Bazley's bounds for two fermions on a ring, with softened dipolar repulsion

Two spin-polarized fermions on a ring have H = ½(p₁² + p₂²) + V, with V = 20/(1 + r³) along the chord r, for unit radius. E is the lowest level with total angular momentum 1.

Bounds are rounded outwards (lower ones down, upper ones up). Gaps come from the printed numbers.

Write the state as f(r) times the free state with momenta 0 and 1. On f, H = 1/2 + K + V, and means ⟨…⟩ have the weight r²/(4 − r²)^(1/2) on [0, 2]. Here Krᵏ = ¼k(k + 2) rᵏ − k(k + 1) rᵏ⁻², so Kr² = −6 + 2r² and Kr⁴ = −20r² + 6r⁴. ⟨Krᵏ⟩ = 0 and ⟨r⟩ = μ = (16/3)/π ≈ 1.697653 give ⟨r²⟩ = 3, ⟨r³⟩ = (16/5)μ, ⟨r⁴⟩ = 10, ⟨r⁵⟩ = (384/35)μ, ⟨r⁶⟩ = 35, ⟨r⁷⟩ = (4096/105)μ, ⟨r⁸⟩ = 126, ⟨r⁹⟩ = (32768/231)μ and ⟨r¹¹⟩ = (524288/1001)μ.

K has eigenfunctions f₀ = 1, f₁ = 1 − (1/3)r² and f₂ = 1 − r² + (1/5)r⁴, at 0, 2 and 6, and ⟨f₁²⟩ = ⟨1 − (2/3)r² + (1/9)r⁴⟩ = 1 − 2 + 10/9 = 1/9 and ⟨f₂²⟩ = ⟨1 − 2r² + (7/5)r⁴ − (2/5)r⁶ + (1/25)r⁸⟩ = 1 − 6 + 14 − 14 + 126/25 = 1/25. If P projects on the first n, Schwarz's inequality gives Bazley's V ≥ P(PV⁻¹P)⁻¹P. K plus this smaller operator is an n × n matrix with all other levels untouched, so its levels are lower bounds. V⁻¹ = (1 + r³)/20 needs
⟨f₀|1 + r³|f₀⟩ = ⟨1 + r³⟩ = 1 + (16/5)μ
⟨f₀|1 + r³|f₁⟩ = ⟨1 − (1/3)r² + r³ − (1/3)r⁵⟩ = 1 − 1 + (16/5)μ − (128/35)μ = −(16/35)μ
⟨f₁|1 + r³|f₁⟩ = ⟨1 − (2/3)r² + r³ + (1/9)r⁴ − (2/3)r⁵ + (1/9)r⁷⟩ = 1/9 + (208/945)μ
⟨f₀|1 + r³|f₂⟩ = ⟨1 − r² + r³ + (1/5)r⁴ − r⁵ + (1/5)r⁷⟩ = (16/525)μ
⟨f₁|1 + r³|f₂⟩ = ⟨1 − (4/3)r² + r³ + (8/15)r⁴ − (4/3)r⁵ − (1/15)r⁶ + (8/15)r⁷ − (1/15)r⁹⟩ = −(464/5775)μ
⟨f₂|1 + r³|f₂⟩ = ⟨1 − 2r² + r³ + (7/5)r⁴ − 2r⁵ − (2/5)r⁶ + (7/5)r⁷ + (1/25)r⁸ − (2/5)r⁹ + (1/25)r¹¹⟩ = 1/25 + (80/1001)μ.
Normalized, V⁻¹ ≈ [[0.3216, −0.1164, 0.01293], [−0.1164, 0.2181, −0.1023], [0.01293, −0.1023, 0.2196]], which is inverted before rounding.
n = 1 gives the level 20/(1 + (16/5)μ) ≈ 3.109, but f₁ stays at 2, so only E − 1/2 ≥ 2.
For n = 2, inverting and adding K gives [[3.8535, 2.0563], [2.0563, 7.6814]], with lowest eigenvalue 5.76745 − √(1.91395² + 2.0563²) ≈ 2.958 < 6, so E − 1/2 ≥ 2.958.
For n = 3, inverting and adding K gives [[4.010, 2.596, 0.973], [2.596, 9.546, 3.363], [0.973, 3.363, 12.063]], with lowest eigenvalue 2.968 < 12, so E − 1/2 ≥ 2.968.

Rayleigh–Ritz in the same functions gives upper bounds. Here are the bounds on E − 1/2, with gaps relative to V's shift of this level, about 2.97.
n | lower | upper | gap
1 | 2.000 | 4.031 | 68%
2 | 2.958 | 2.990 | 1.1%
4 | 2.968597 | 2.968618 | 0.00071%
8 | 2.968612481 | 2.968612497 | 5.4×10⁻⁷%
16 | 2.96861249483 | 2.96861249484 | 3.4×10⁻¹⁰%
Altogether 3.46861249483 ≤ E ≤ 3.46861249484.